First hole band in a continuum model of twisted bilayer WSe₂ at 3°, with a 20 meV bias

Take a moiré period of 6.3 nm and a mass of 0.43 mₑ, rounded so that a wave p = (h, j), in reciprocal vectors 60° apart, costs 118|p|² = 118(h² + hj + j²) meV. Summing over g = (1, 0), (−1, 1), (0, −1), and with illustrative couplings, one valley's holes see −10 Σ cos(g·r + 145°) + 10 in layer 1 and −10 Σ cos(g·r − 145°) − 10 in layer 2. Tunnelling out of layer 2 multiplies by −13 Σ exp(iq·r), over q = (−1/3, −1/3), (2/3, −1/3), (−1/3, 2/3). Bloch vector k has p = k + G + K in layer 1 and k + G − K in layer 2, with K = (1/3, 1/3). G is any reciprocal vector. With bands E₁(k) ≤ E₂(k) ≤ …, bound the first one's width W and the gap Δ = min E₂ − max E₁, and test whether the band is topological.

Bounds not marked as approximate are rounded outwards (lower ones down, upper ones up), scaled squared distances up and margins down. Percentages and bounds on W and Δ come from the printed numbers.

The potential is at least −37.2 and the tunnelling at most 39 in norm, so H ≥ 118|p|² − 76.2. Using that on the waves beyond a cutoff, in the Schur complement, gives a lower matrix to set against Ritz's. At Γ and ±K, combine each wave with its turns by 120°, which takes (1, 0) to (−1, 1), and by 240°, weighted by 1, ωᵐ and ω²ᵐ, with ω = exp(2πi/3). H conserves this rotation index m, and the waves with |p|² ≤ 1/3 give these small matrices:

k | m | layer: diagonal entry | size of coupling | lowest level ≤ | with more waves
Γ | 0 | 1: 118/3 + 10 − 10 cos 145° ≈ 57.52; 2: 118/3 − 10 − 10 cos 145° ≈ 37.52 | 26 | 19.7 | [19.2, 19.3]
Γ | 1 | 1: 118/3 + 10 − 10 cos 265° ≈ 50.205; 2: 118/3 − 10 − 10 cos 265° ≈ 30.205 | 13 | 23.9 | [22.2, 22.3]
Γ | 2 | 1: 118/3 + 10 − 10 cos 25° ≈ 40.27; 2: 118/3 − 10 − 10 cos 25° ≈ 20.27 | 13 | 13.9 | [13.2, 13.3]
K | 0 | 1: 118/3 + 10 − 10 cos 145° ≈ 57.52; 2: −10 | 13√3 | −16.8 | [−17.5, −17.4]
K | 1 | 1: 118/3 + 10 − 10 cos 25° ≈ 40.27 | – | 40.3 | [35.3, 35.4]
K | 2 | 1: 118/3 + 10 − 10 cos 265° ≈ 50.205 | – | 50.3 | [44.5, 44.6]
−K | 0 | 1: 10; 2: 118/3 − 10 − 10 cos 145° ≈ 37.52 | 13√3 | −2.6 | [−3.1, −3.0]
−K | 1 | 2: 118/3 − 10 − 10 cos 25° ≈ 20.27 | – | 20.3 | [16.7, 16.8]
−K | 2 | 2: 118/3 − 10 − 10 cos 265° ≈ 30.205 | – | 30.3 | [26.6, 26.7]

In the whole zone |k| ≤ 1/√3, and one lower matrix serves for all levels below 37 if the omitted waves lie higher:

waves | omitted waves at least | upper − lower for E₁ and E₂ at the corners
24 | 118(√(13/3) − 1/√3)² − 76.2 ≈ 191 | up to about 0.076
42 | 118(√(19/3) − 1/√3)² − 76.2 ≈ 368 | up to about 0.0015

The rotations and a mirror with complex conjugation leave 1/6 of the zone, a triangle with corners Γ = (0, 0), K′ = (2/3, −1/3) and K = (1/3, 1/3) (K′ is equivalent to −K). Cut it into cells, and let μ ≤ E₁ be the lower matrix's least eigenvalue. For any point c, μ − 118|k − c|² is concave in k, so its least value at the corners bounds the whole cell. With rounded entries, four triangles give E₁ ≥ −18.6:

corners | μ there | c | 118 × squared distance to c | least difference
Γ, (1/3, −1/6), (1/6, 1/6) | 13.2, 1.4, −8.6 | (1/6, 1/6) | 9.9, 9.9, 0 | −8.6
(1/6, 1/6), (1/3, −1/6), K | −8.6, 1.4, −17.5 | (0.33, 0.24) | 5.2, 19.4, 1.1 | −18.6
(1/3, −1/6), (1/2, 0), K | 1.4, −9.6, −17.5 | (0.33, 0.24) | 19.4, 5.4, 1.1 | −18.6
(1/3, −1/6), K′, (1/2, 0) | 1.4, −3.1, −9.6 | (0.53, −0.06) | 8.4, 6.7, 0.4 | −10.0

From above, freeze each cell's lowest state at its centre. Its energy is convex in k, so the corners prove E₁ ≤ 17.3:

corners | frozen state's energy there
Γ, (1/6, −1/12), (1/6, 1/6) | 17.3, 10.2, −7.1
(1/6, −1/12), (1/3, −1/6), (1/6, 1/6) | 9.6, 5.9, −5.8
(1/6, 1/6), (1/3, −1/6), K | −8.3, 9.1, −16.3
(1/3, −1/6), K′, K | 5.5, 10.8, −9.4

E₂ is bounded from below like E₁, after adding to the lower matrix a large multiple of the projector on the centre's lowest state, which has rank one. Conversely, E₁ ≤ −17.435 at K, E₁ ≥ 13.248 at Γ and E₂ ≤ 10.932 at about (0.342, −0.171), found by the bisection below, so Δ ≤ −2.316 and W ≥ 30.683. The slack is the distance to that, as a share of it. Now bisect the worst cell repeatedly, each half keeping its parent's bound if that is better. Here the corner values and distances aren't rounded.

triangles, at most | min E₁ ≥ | max E₁ ≤ | min E₂ ≥ | W ≤ | slack | time
4 | −18.4 | 17.3 | 6.4 | 35.7 | 16% | 89 ms
16 | −17.438 | 13.266 | 8.924 | 30.704 | 0.068% | 0.4 s
64 | −17.438 | 13.266 | 10.867 | 30.704 | 0.068% | 0.97 s
256 | −17.438 | 13.266 | 10.931 | 30.704 | 0.068% | 3.3 s

So 30.683 ≤ W ≤ 30.704 and −2.335 ≤ Δ ≤ −2.316 meV. The bands overlap in energy, so these bounds don't show that band 1 is separate, or decide its Chern number.

As the bias (half of which is added to layer 1, and half taken from the last layer) varies from its 20 meV, these are the lowest state's m and the least margin by which it lies below the next:

bias | Γ | K | −K
0 | 2, by 4.1 | 0, by 35 | 0, by 35
5 | 2, by 4.3 | 0, by 39 | 0, by 31
15 | 2, by 5.3 | 0, by 48 | 0, by 23
40 | 2, by 8.6 | 0, by 70 | 0, by 6.7
80 | 2, by 10 | 0, by 101 | 1, by 7.0

So bands 1 and 2 touch at −K between 40 and 80.